Energy bounds for the spin-½ XXZ chain with bronze-mean bonds

An infinite chain has spins Sₙ of length ½ (ħ = 1). A bond of type A adds SˣₙSˣₙ₊₁ + SʸₙSʸₙ₊₁ + 2 SᶻₙSᶻₙ₊₁ to H, and one of type B adds 0.75 (SˣₙSˣₙ₊₁ + SʸₙSʸₙ₊₁) + 1.5 SᶻₙSᶻₙ₊₁. The letters are those of the infinite word that A → AAAB, B → A generates. Bound the ground-state energy per site, e.

Bounds are rounded outwards (lower ones down, upper ones up). Gaps come from the printed bounds.

The word begins AAABAAABAAABAAAABAAABAAA. The letter counts transform by [[3, 1], [1, 0]], with leading eigenvalue (3 + √13)/2, so A and B have frequencies (1 + √13)/6 and (5 − √13)/6. Counting longer words in the substituted ones gives theirs likewise. Share each term equally among the windows of three spins that hold it. H is the sum of the windows' operators, so e is at least the mean of their lowest levels.

bonds | frequency | operator | lowest level
AA | (−2 + √13)/3 | 0.5 (Sˣ₁Sˣ₂ + Sʸ₁Sʸ₂) + Sᶻ₁Sᶻ₂ + 0.5 (Sˣ₂Sˣ₃ + Sʸ₂Sʸ₃) + Sᶻ₂Sᶻ₃ | −(1 + √3)/4 ≈ −0.6830
AB | (5 − √13)/6 | 0.5 (Sˣ₁Sˣ₂ + Sʸ₁Sʸ₂) + Sᶻ₁Sᶻ₂ + 0.375 (Sˣ₂Sˣ₃ + Sʸ₂Sʸ₃) + 0.75 Sᶻ₂Sᶻ₃ | −(7 + 3√17)/32 ≈ −0.6053
BA | (5 − √13)/6 | 0.375 (Sˣ₁Sˣ₂ + Sʸ₁Sʸ₂) + 0.75 Sᶻ₁Sᶻ₂ + 0.5 (Sˣ₂Sˣ₃ + Sʸ₂Sʸ₃) + Sᶻ₂Sᶻ₃ | −(7 + 3√17)/32 ≈ −0.6053

So e ≥ −0.6469.

On five spins equal shares give −0.6254. Shares may depend on the word, if they still add up along the chain. These optimized and rounded ones do better:

bonds | frequency | operator | lowest level
AAAA | (−7 + 2√13)/3 | 0.2 (Sˣ₁Sˣ₂ + Sʸ₁Sʸ₂) + 0.3 Sᶻ₁Sᶻ₂ + 0.3 (Sˣ₂Sˣ₃ + Sʸ₂Sʸ₃) + 0.7 Sᶻ₂Sᶻ₃ + 0.3 (Sˣ₃Sˣ₄ + Sʸ₃Sʸ₄) + 0.7 Sᶻ₃Sᶻ₄ + 0.2 (Sˣ₄Sˣ₅ + Sʸ₄Sʸ₅) + 0.3 Sᶻ₄Sᶻ₅ | −0.6430
AAAB | (5 − √13)/6 | 0.2 (Sˣ₁Sˣ₂ + Sʸ₁Sʸ₂) + 0.3 Sᶻ₁Sᶻ₂ + 0.4 (Sˣ₂Sˣ₃ + Sʸ₂Sʸ₃) + 0.8 Sᶻ₂Sᶻ₃ + 0.45 (Sˣ₃Sˣ₄ + Sʸ₃Sʸ₄) + 1.1 Sᶻ₃Sᶻ₄ + 0.2 (Sˣ₄Sˣ₅ + Sʸ₄Sʸ₅) + 0.35 Sᶻ₄Sᶻ₅ | −0.8172
AABA | (5 − √13)/6 | 0.1 (Sˣ₁Sˣ₂ + Sʸ₁Sʸ₂) + 0.2 Sᶻ₁Sᶻ₂ + 0.25 (Sˣ₂Sˣ₃ + Sʸ₂Sʸ₃) + 0.45 Sᶻ₂Sᶻ₃ + 0.15 (Sˣ₃Sˣ₄ + Sʸ₃Sʸ₄) + 0.4 Sᶻ₃Sᶻ₄ + 0.1 (Sˣ₄Sˣ₅ + Sʸ₄Sʸ₅) + 0.15 Sᶻ₄Sᶻ₅ | −0.3891
ABAA | (5 − √13)/6 | 0.1 (Sˣ₁Sˣ₂ + Sʸ₁Sʸ₂) + 0.15 Sᶻ₁Sᶻ₂ + 0.2 (Sˣ₂Sˣ₃ + Sʸ₂Sʸ₃) + 0.4 Sᶻ₂Sᶻ₃ + 0.25 (Sˣ₃Sˣ₄ + Sʸ₃Sʸ₄) + 0.45 Sᶻ₃Sᶻ₄ + 0.1 (Sˣ₄Sˣ₅ + Sʸ₄Sʸ₅) + 0.2 Sᶻ₄Sᶻ₅ | −0.3999
BAAA | (5 − √13)/6 | 0.2 (Sˣ₁Sˣ₂ + Sʸ₁Sʸ₂) + 0.35 Sᶻ₁Sᶻ₂ + 0.45 (Sˣ₂Sˣ₃ + Sʸ₂Sʸ₃) + 1.1 Sᶻ₂Sᶻ₃ + 0.4 (Sˣ₃Sˣ₄ + Sʸ₃Sʸ₄) + 0.8 Sᶻ₃Sᶻ₄ + 0.2 (Sˣ₄Sˣ₅ + Sʸ₄Sʸ₅) + 0.3 Sᶻ₄Sᶻ₅ | −0.8172

So e ≥ −0.6085.

From above, cut the chain into blocks in symmetrized ground states, so that cut bonds average to zero. For example, open blocks have ground energies −1.000 for A, −0.750 for B, −2.186 for AAA, −1.964 for AAB and −2.103 for ABA. Optimized cuts give e ≤ −0.471 for blocks of up to 2 spins, −0.520 for 4, −0.541 for 6, −0.549 for 8, −0.558 for 10, −0.560 for 12 and −0.566 for 14. With up to six, the main blocks are AAA (39% of the spins), AAAA (35%) and ABAAA (13%). After 6 substitutions A and B become blocks of 1549 and 469 spins that tile the chain with the frequencies of A and B. On them, matrix-product states of bond dimension 16 have energies of at most −904.87 and −273.86, so the mean energy over the mean length gives e ≤ −0.584.

In the optimized lower bounds below, each window may pass to the next any operator on their common spins, which can beat the shares printed above. A gap is the distance to −0.584, as a fraction of |e| ≈ 0.584.

spins | words | equal shares | gap | optimized | gap | time
3 | 3 | −0.6469 | 11% | −0.6469 | 11% | 0.1 s
4 | 4 | −0.688 | 18% | −0.646 | 11% | 0.2 s
5 | 5 | −0.6254 | 7.1% | −0.608 | 4.1% | 0.5 s
6 | 6 | −0.642 | 9.9% | −0.608 | 4.1% | 1 s
7 | 7 | −0.615 | 5.3% | −0.597 | 2.2% | 9 s

Hence −0.597 ≤ e ≤ −0.584. The lower bound comes from the optimized windows of seven spins in this table, by a separate certificate that is not printed.